The total spin of the ground state of a Heisenberg magnet on a square pyramid

Site i has spin sᵢ and spin vector Sᵢ (ħ = 1). How large can the total spin of a ground state be, and how much does a larger spin cost?
  (a) H = 3S₁·S₂ + 3S₁·S₄ + S₁·S₅ + 3S₂·S₃ + S₂·S₅ + 3S₃·S₄ + S₃·S₅ + S₄·S₅, with spin 1 on sites 1, 2, 3 and 4; 1/2 on site 5
  (b) H = S₁·S₂ + S₁·S₄ + S₁·S₅ + S₂·S₃ + S₂·S₅ + S₃·S₄ + S₃·S₅ + S₄·S₅, with spin 5/2 on sites 1, 2, 3 and 4; 1/2 on site 5
  (c) H = 2S₁·S₂ + 2S₁·S₄ + S₁·S₅ + 2S₂·S₃ + S₂·S₅ + 2S₃·S₄ + S₃·S₅ + S₄·S₅, with all spins 3/2

(a) First take the state with
  S₁ + S₃ (spin 2) and S₂ + S₄ (spin 2) coupled to spin 0, with scalar product −6
  S₅ᶻ = 1/2
In a group of sites at its largest spin p, Sᵢ acts as sᵢ/p times the group's spin, and an inner bond gives sᵢsⱼ. A bond between separate factors of the state gives ⟨Sᵢᶻ⟩⟨Sⱼᶻ⟩. This gives ⟨H⟩ = 3·(−3/2) + 3·(−3/2) + 3·(−3/2) + 3·(−3/2) = −18.

Over all pairs of a group with total spin S, Σ Sᵢ·Sⱼ = [S(S+1) − Σ sᵢ(sᵢ+1)]/2. Two groups of sites whose spins add up to p and q have, at total spin S, a scalar product of at least [S(S+1) − p(p+1) − q(q+1)]/2. When a block's field μ equals one of its allowed values of S, S(S+1)/2 − μS is least there. A multiplet of spin 3/2 or more has a member with Σᵢ Sᵢᶻ ≥ 3/2. On it, write H as the sum of the left sides in
  −S₅ᶻ ≥ −1/2
  (5/2)[(S₁ + S₃)·(S₂ + S₄) − (S₁ + S₂ + S₃ + S₄)ᶻ] ≥ (5/2)[(2 − 2·6)/2 − 1] = −15
  (1/2)[S₁·S₂ + S₁·S₅ + S₂·S₅ − (3/2)(S₁ + S₂ + S₅)ᶻ] ≥ (1/2)[(15/4 − 2·2 − 3/4)/2 − 9/4] = −11/8
  (1/2)[S₁·S₄ + S₁·S₅ + S₄·S₅ − (3/2)(S₁ + S₄ + S₅)ᶻ] ≥ −11/8
  (1/2)[S₂·S₃ + S₂·S₅ + S₃·S₅ − (3/2)(S₂ + S₃ + S₅)ᶻ] ≥ −11/8
  (1/2)[S₃·S₄ + S₃·S₅ + S₄·S₅ − (3/2)(S₃ + S₄ + S₅)ᶻ] ≥ −11/8
  4Σᵢ Sᵢᶻ ≥ 6
The shared terms add up: −1 − (1/2)·(3/2) − (1/2)·(3/2) − (1/2)·(3/2) − (1/2)·(3/2) + 4 = 0 for S₅ᶻ; 5/2 + 1/2 = 3 for S₁·S₂, S₁·S₄, S₂·S₃, S₃·S₄; −5/2 − (1/2)·(3/2) − (1/2)·(3/2) + 4 = 0 for S₁ᶻ, S₃ᶻ, S₂ᶻ, S₄ᶻ; 1/2 + 1/2 = 1 for S₁·S₅, S₂·S₅, S₄·S₅, S₃·S₅. So its energy is at least −15.

Every ground state therefore has spin 1/2, and reaching spin 3/2 costs at least −15 + 18 = 3. Numerically (uncertified) the two energies are −18.000 and −14.500, so that is 86% of the true cost.

(b) First take the state with
  S₁ + S₃ (spin 5) and S₂ + S₄ (spin 5) coupled to spin 0, with scalar product −30
  S₅ᶻ = 1/2
This gives ⟨H⟩ = −15/2 − 15/2 − 15/2 − 15/2 = −30.

A multiplet of spin 5/2 or more has a member with Σᵢ Sᵢᶻ ≥ 5/2. On it, write H as the sum of the left sides in
  (1/2)[(S₁ + S₃)·(S₂ + S₄) − 3(S₁ + S₂ + S₃ + S₄)ᶻ] ≥ (1/2)[(12 − 2·30)/2 − 9] = −33/2
  (1/2)[S₁·S₂ + S₁·S₅ + S₂·S₅ − (3/2)(S₁ + S₂ + S₅)ᶻ] ≥ (1/2)[(15/4 − 2·(35/4) − 3/4)/2 − 9/4] = −19/4
  (1/2)[S₁·S₄ + S₁·S₅ + S₄·S₅ − (3/2)(S₁ + S₄ + S₅)ᶻ] ≥ −19/4
  (1/2)[S₂·S₃ + S₂·S₅ + S₃·S₅ − (3/2)(S₂ + S₃ + S₅)ᶻ] ≥ −19/4
  (1/2)[S₃·S₄ + S₃·S₅ + S₄·S₅ − (3/2)(S₃ + S₄ + S₅)ᶻ] ≥ −19/4
  3Σᵢ Sᵢᶻ ≥ 15/2
Here 1/2 + 1/2 = 1 for S₁·S₂, S₁·S₄, S₂·S₃, S₃·S₄, S₁·S₅, S₂·S₅, S₄·S₅, S₃·S₅; −(1/2)·3 − (1/2)·(3/2) − (1/2)·(3/2) + 3 = 0 for S₁ᶻ, S₃ᶻ, S₂ᶻ, S₄ᶻ; −(1/2)·(3/2) − (1/2)·(3/2) − (1/2)·(3/2) − (1/2)·(3/2) + 3 = 0 for S₅ᶻ. So its energy is at least −28.

Every ground state therefore has spin at most 3/2, and reaching spin 5/2 costs at least −28 + 30 = 2. Numerically the two energies are −30.000 and −26.000, so that is 50% of the true cost.

(c) First take the state with
  S₁ + S₃ (spin 3) and S₂ + S₄ (spin 3) coupled to spin 0, with scalar product −12
  S₅ᶻ = 3/2
This gives ⟨H⟩ = 2·(−3) + 2·(−3) + 2·(−3) + 2·(−3) = −24.

A multiplet of spin 5/2 or more has a member with Σᵢ Sᵢᶻ ≥ 5/2. On it, write H as the sum of the left sides in
  (1/2)[(S₁ + S₃)·(S₂ + S₄) − (S₁ + S₂ + S₃ + S₄)ᶻ] ≥ (1/2)[(2 − 2·12)/2 − 1] = −6
  (S₁ + S₃)·(S₂ + S₄) − 2(S₁ + S₂ + S₃ + S₄)ᶻ ≥ (6 − 2·12)/2 − 4 = −13
  (1/2)[S₁·S₂ + S₁·S₅ + S₂·S₅ − (5/2)(S₁ + S₂ + S₅)ᶻ] ≥ (1/2)[(35/4 − 3·(15/4))/2 − 25/4] = −15/4
  (1/2)[S₁·S₄ + S₁·S₅ + S₄·S₅ − (5/2)(S₁ + S₄ + S₅)ᶻ] ≥ −15/4
  (1/2)[S₂·S₃ + S₂·S₅ + S₃·S₅ − (5/2)(S₂ + S₃ + S₅)ᶻ] ≥ −15/4
  (1/2)[S₃·S₄ + S₃·S₅ + S₄·S₅ − (5/2)(S₃ + S₄ + S₅)ᶻ] ≥ −15/4
  5Σᵢ Sᵢᶻ ≥ 25/2
Here 1/2 + 1 + 1/2 = 2 for S₁·S₂, S₁·S₄, S₂·S₃, S₃·S₄; −1/2 − 1·2 − (1/2)·(5/2) − (1/2)·(5/2) + 5 = 0 for S₁ᶻ, S₃ᶻ, S₂ᶻ, S₄ᶻ; 1/2 + 1/2 = 1 for S₁·S₅, S₂·S₅, S₄·S₅, S₃·S₅; −(1/2)·(5/2) − (1/2)·(5/2) − (1/2)·(5/2) − (1/2)·(5/2) + 5 = 0 for S₅ᶻ. So its energy is at least −43/2 = −21.5.

Every ground state therefore has spin at most 3/2, and reaching spin 5/2 costs at least −43/2 + 24 = 5/2 = 2.5. Numerically the two energies are −24.500 and −20.500, so that is 63% of the true cost.